Stability against breakup of charges (−1, −1, −1, +3, −1) of masses (10, 2, 2, 1, 1) in a plane

Five point charges move in a continuous plane, with H = Σ pᵢ²/2mᵢ + Σᵢ<ⱼ qᵢqⱼ/rᵢⱼ and ħ = 1. Particles 1 to 5 have charges −1, −1, −1, +3, −1 and masses 10, 2, 2, 1, 1. E is the bottom of the spectrum, at zero total momentum, with identical particles symmetric in space. Labels such as 14 name groups of particles. Is there a bound state, and by how much?

All bounds are rounded outwards (lower ones down, upper ones up). Percentages come from the printed numbers and, except the first trial function's, are rounded down.

By the HVZ theorem the continuum starts at the lowest breakup into two fragments. A trial energy proves binding only against lower bounds on those. A fragment with no attraction counts as 0, and a pair with attraction −g/r and ν = 1/mᵢ + 1/mⱼ has −2g²/ν. Triples are bounded below by a verified local energy (Barta) or by their pairs, and quadruples by a splitting into triples. Upper bounds come from Gaussians or from their own breakups. Rounded outwards:
14: g = 3, ν = 1.1, energy [−16.364, −16.363]
24, 34: g = 3, ν = 1.5, energy −12
45: g = 3, ν = 2, energy −9
124, 134: [−25.750, −25.668], at least 56% below its pair 14
145: [−22.599, −22.520], at least 37% below its pair 14
234: [−20.923, −20.854], at least 73% below its pair 24
245, 345: [−18.048, −17.985], at least 49% below its pair 24
1234: [−32.376, −30.473]
1245, 1345: [−29.553, −28.223]
2345: [−24.554, −23.567]

The breakups, up to symmetry, are:
fragments | their charges | energy
1234 + 5 | 0, −1 | [−32.376, −30.473]
1245 + 3 | 0, −1 | [−29.553, −28.223]
124 + 35 | +1, −2 | [−25.750, −25.668]
2345 + 1 | 0, −1 | [−24.554, −23.567]
145 + 23 | +1, −2 | [−22.599, −22.520]
234 + 15 | +1, −2 | [−20.923, −20.854]
245 + 13 | +1, −2 | [−18.048, −17.985]
235 + 14 | −3, +2 | [−16.364, −16.363]
125 + 34 | −3, +2 | −12
123 + 45 | −3, +2 | −9
1235 + 4 | −4, +3 | 0
The lowest is 1234 + 5.

A first trial function is exp(−Σ aᵢⱼrᵢⱼ²), with a₁₄ = 10, a₂₄ = a₃₄ = 2.6, a₄₅ = 0.024 and the rest zero. Its kinetic energy is Σaν ≈ (10 × 1.1 + 2 × 2.6 × 1.5 + 0.024 × 2) ≈ 18.8. Each ⟨1/r⟩ is √(2π/Ω), where Ω is the pair's resistance in a network of conductances aᵢⱼ: Ω₁₂ = Ω₁₃ = 0.4846, Ω₁₄ = 0.1000, Ω₁₅ = 41.77, Ω₂₃ = 0.7692, Ω₂₄ = Ω₃₄ = 0.3846, Ω₂₅ = Ω₃₅ = 42.05, Ω₄₅ = 41.67. The potential energy is 2 × 3.601 − 3 × 7.927 + 0.3878 + 2.858 − 6 × 4.042 + 2 × 0.3866 − 3 × 0.3883 ≈ −38.0. The total, about −19.2, is 41% short of −32.376.

Sums of such Gaussians, symmetrized and with every aᵢⱼ locally optimized as a random search adds terms, under a growing cap on their widths, give in ball arithmetic the upper bounds U. Margins are relative, and rounded down.
Gaussians | U | margin below −32.376 | below −30.473 (no proof) | seconds
1 | −23.8 | −26.5% | −21.9% | 0.07
4 | −29.2 | −9.81% | −4.18% | 0.3
12 | −30.2 | −6.73% | −0.896% | 1
35 | −30.456 | −5.94% | −0.0558% | 2.2
100 | −30.587 | −5.53% | 0.374% | 5.4
300 | −30.607 | −5.47% | 0.439% | 29

The best U is 0.13 below the fragments' own upper bound, but two upper bounds prove nothing. Binding stays unproved until 1234 + 5 can be shown to lie above −30.607. A separate splitting of H into triples gives E ≥ −34.58, so the binding energy is at most 4.11.

In the last trial state (⟨1/r⟩ is rounded so as to raise the energy, and ⟨r⟩ is uncertified):
pairs | qᵢqⱼ | ⟨1/r⟩ | ⟨r⟩ | ⟨r⟩ of the pair alone
12, 13 | +1 | 5.4168 | 0.305 | –
14 | −3 | 11.045 | 0.178 | 0.183
15 | +1 | 1.8475 | 1.25 | –
23 | +1 | 3.9880 | 0.409 | –
24, 34 | −3 | 6.9363 | 0.294 | 0.250
25, 35 | +1 | 1.5746 | 1.30 | –
45 | −3 | 2.0925 | 1.25 | 0.333